9 repelling beads joined by 8 springs into a tree

Classical beads a to i move in a plane. Each of the springs ab, bc, bi, cd, de, dh, ef, eg has the energy r²/2, and each of the 36 pairs of beads adds 1/r, r being their distance. Springs can cross. Enclose the lowest energy E₀.

Bounds are rounded outwards (lower ones down, upper ones up), the best c down, and energies in other dimensions up. Unless stated otherwise, gaps come from the printed bounds.

For any w > 0, 1/r ≥ m(w) − wr²/2 with m = (3/2)w^(1/3), and equality at w = 1/r³. Giving each pair a weight w leaves Σ m(w) plus a quadratic form in the positions, with the matrix Ω = L − L(w), where L is the springs' graph Laplacian and L(w) that of the weights. So Ω ⪰ 0 proves E₀ ≥ Σ m(w).

Equal weights. The degrees are 1, 3, 2, 3, 3, 1, 1, 1, 1, and det(λ − L) = λ(λ − 1)²(λ − 3)(λ⁵ − 11λ⁴ + 40λ³ − 54λ² + 25λ − 3). Its lowest nonzero root, 0.183, must cover the eigenvalue 9w of L(w), so w = 0.02033 (rounded down) and E₀ ≥ 14.73.

Paths. There are 8, 10, 8, 6, 4 pairs at graph distances D = 1, 2, 3, 4, 5. Try w = c/D³. By Cauchy–Schwarz a pair's r² is at most D times the sum of r² along a shortest path, so it loads each spring there by c/D², shared equally among such paths. The loads, divided by c, are
de: 1 + 4/4 + 5/9 + 4/16 + 4/25 = 2.9656
cd: 1 + 3/4 + 6/9 + 6/16 + 4/25 = 2.9517
bc: 1 + 3/4 + 4/9 + 6/16 + 4/25 = 2.7294
dh: 1 + 2/4 + 3/9 + 2/16 = 1.9583
ef eg: 1 + 2/4 + 2/9 + 1/16 + 2/25 = 1.8647
ab bi: 1 + 2/4 + 1/9 + 2/16 + 2/25 = 1.8161
Loads up to 1 keep Ω ⪰ 0, so c ≈ 0.3372. The unrounded c gives m ≈ 1.0441, 0.5220, 0.3480, 0.2610, 0.2088 and E₀ ≥ 18.75. Testing Ω directly allows c = 0.4129, for 20.06.

Free weights. E is convex in the Gram matrix of the beads, so its minimum in 8 dimensions is easy to find, and its unrounded distances give the best w, here rounded down.
pairs | D | r | w | m | r in 2D
ab bi | 1 | 1.214 | 0.558 | 1.2349 | 1.21
bc | 1 | 1.473 | 0.312 | 1.0174 | 1.47
cd | 1 | 1.533 | 0.277 | 0.9778 | 1.54
de | 1 | 1.563 | 0.261 | 0.9586 | 1.57
dh | 1 | 1.210 | 0.564 | 1.2393 | 1.20
ef eg | 1 | 1.228 | 0.539 | 1.2207 | 1.22–1.23
ac ci | 2 | 2.450 | 0.0679 | 0.6119 | 2.45–2.46
ai | 2 | 1.825 | 0.164 | 0.8211 | 1.82
bd | 2 | 3.005 | 0.0368 | 0.4989 | 3.01
ce | 2 | 2.954 | 0.0388 | 0.5078 | 2.97
ch | 2 | 2.220 | 0.0913 | 0.6754 | 2.19
df dg | 2 | 2.557 | 0.0598 | 0.5866 | 2.57–2.58
eh | 2 | 2.244 | 0.0884 | 0.6682 | 2.25
fg | 2 | 1.816 | 0.167 | 0.8260 | 1.78
ad di | 3 | 3.914 | 0.0166 | 0.3826 | 3.91–3.93
be | 3 | 4.390 | 0.0118 | 0.3415 | 4.41
bh | 3 | 3.545 | 0.0224 | 0.4228 | 3.51
cf cg | 3 | 3.864 | 0.0173 | 0.3879 | 3.69–4.09
fh gh | 3 | 3.111 | 0.0332 | 0.4821 | 2.80–3.44
ae ei | 4 | 5.260 | 0.00687 | 0.2852 | 5.15–5.42
ah hi | 4 | 4.400 | 0.0117 | 0.3405 | 4.11–4.62
bf bg | 4 | 5.250 | 0.0069 | 0.2856 | 5.00–5.56
af ag fi gi | 5 | 6.090 | 0.00442 | 0.2462 | 5.51–6.49
Ω has the diagonal 0.166, 1.487, 1.111, 1.708, 1.508, 0.168, 0.168, 0.144, 0.166, and exact elimination finds only the positive pivots 0.166, 0.311, 0.255, 0.285, 0.423, 0.0006, 0.0004, 0.0004. So E₀ ≥ 21.575. Weights of 14 digits (<0.01 s) give 21.587, and with the best of 150 descents in 2D,
21.587 ≤ E₀ ≤ 21.609.

Relative to the upper bound, the gap is 32% with equal weights, 13% with paths, 7.2% with the best c and 0.10% with free weights. The relaxed optimum spans 4 dimensions (numerically), with Σx² = 46.8, 3.52, 1.67, 1.65 along its principal axes. The trial has Σx² = 47.7, 6.41. Of the gap, from unrounded values, 0.8% is the quadratic form Ω, and the tangents lose 99.2%, led by the rows of fh (48.7%), af (17.9%) and ah (10.9%). The best energies found in 1D (24.274) and in 3D (21.588) obey the same bound.